Two bosons in a one-dimensional trap with a point barrier

Two identical bosons A of mass 1 move on a continuous line, each in a harmonic trap with ħ = ω = 1, at whose centre sits a fixed point barrier B. Pairs repel by gδ(x − x′), with g(AA) = 2 and g(AB) = 1. E is the third level of odd parity.

Bounds are rounded outwards (lower ones down, upper ones up). Gaps come from the printed numbers.

In mass-scaled coordinates this is a plane oscillator, where a pair of reduced mass μ makes a δ line of strength γ = g√μ: 2√(1/2) = 1.4142 for AA and 1√1 = 1.0000 for AB. Each ordering fills a wedge of angle φ, with cos²φ = (1/2) × 1/1² = 1/2 (45.00°) for AAB and φ = 90° for ABA. Free levels are 2, 4, 4, 6, 6, 6, 8, 8, …, and hard cores on all three pairs give 3 + 180°/45.00° in AAB, so 4 ≤ E ≤ 7.

In the free states with (3, 0) and (1, 2) quanta along and across AA, √π V = 1.4142 × [[1, 0], [0, 1/2]] + 2 × 1.0000 × [[5/16, 0.1083], [0.1083, 7/16]] ≈ [[2.039, 0.217], [0.217, 1.582]], with eigenvalues 1.495 and 2.126, so first order estimates 4 + 2.126/√π = 5.199.

Weinstein weakens each line by letting it act on only n Hermite modes. With G their free resolvent, each negative eigenvalue of 1/γ + G(ε) is a level lifted above ε. Take ε = 4.33 and the mode x exp(−x²/2), which leaves 2.83 for the motion across. On one line G = Γ(−1.165)/2Γ(−0.665) = −0.7316. Between lines whose directions differ by θ, √π G = Σⱼ C(2j, j) 4⁻ʲ cos²ʲ⁻¹θ (cos²θ − 2j sin²θ)/(2j + 2 − ε):
AA and AB, θ = 45.00°: √(1/2) × [−1/2.33 + (1/4)/0.33 − (9/32)/1.67 − (25/128)/3.67 − (245/2048)/5.67 + …], so the whole series gives G = 0.0276
AB and the other AB, θ = 180° − 90.00°: G = 0 at a right angle.
On AA and the normalized sum of the AB modes (whose coupling to AA gains √2), 1/γ + G = [[0.7071 − 0.7316, 0.0390], [0.0390, 1.0000 − 0.7316 + 0]], with eigenvalues −0.030 and 0.274. Of three free levels under 4.33, two can stay, so E ≥ 4.33. At 4.38, [[0.098, −0.016], [−0.016, 0.391]] lifts zero of three, too few.

Rayleigh–Ritz with polynomials in each wedge's polar coordinates gives upper bounds. Gaps are relative to the shift from 4, about 0.909.
n | trial functions | lower | upper | gap | time
1 | hard cores | 4.33 | 7.00 | 294% | 70 ms
2 | 12 | 4.86 | 5.68 | 90% | 70 ms
4 | 40 | 4.9077 | 4.9094 | 0.19% | 90 ms
8 | 84 | 4.90916 | 4.90932 | 0.018% | 0.12 s
16 | 180 | 4.909294 | 4.909316 | 0.0024% | 0.25 s
32 | 288 | 4.9093122 | 4.9093155 | 0.00036% | 0.60 s
So 4.9093122 ≤ E ≤ 4.9093155. Eight modes give 4.392 without AA (whose trial ⟨V⟩ is 0.348) and 4.487 without AB (whose trial ⟨V⟩ is 0.335).

The same methods enclose the other low levels of this symmetry.
level | free | bounds (lower at n = 8) | all cores hard
lowest | 2 | [3.012162, 3.012207] | 1 + 180°/45.00° ≈ 5.000 in AAB
second | 4 | [4.517095, 4.517097] | 1 + 360°/90.00° ≈ 5.000 in ABA
fourth | 6 | [6.455445, 6.455447] | 3 + 360°/90.00° ≈ 7.000 in ABA
fifth | 6 | [6.719353, 6.719355] | 5 + 180°/45.00° ≈ 9.000 in AAB
sixth | 6 | [6.83534, 6.83571] | 1 + 360°/45.00° ≈ 9.000 in AAB

Scaling all couplings:
g(AA), g(AB) | lower at n = 16 | upper
0.2, 0.1 | 4.1162720 | 4.1162722
1, 0.5 | 4.5180405 | 4.5180456
4, 2 | 5.446465 | 5.446512
20, 10 | 6.549115 | 6.549128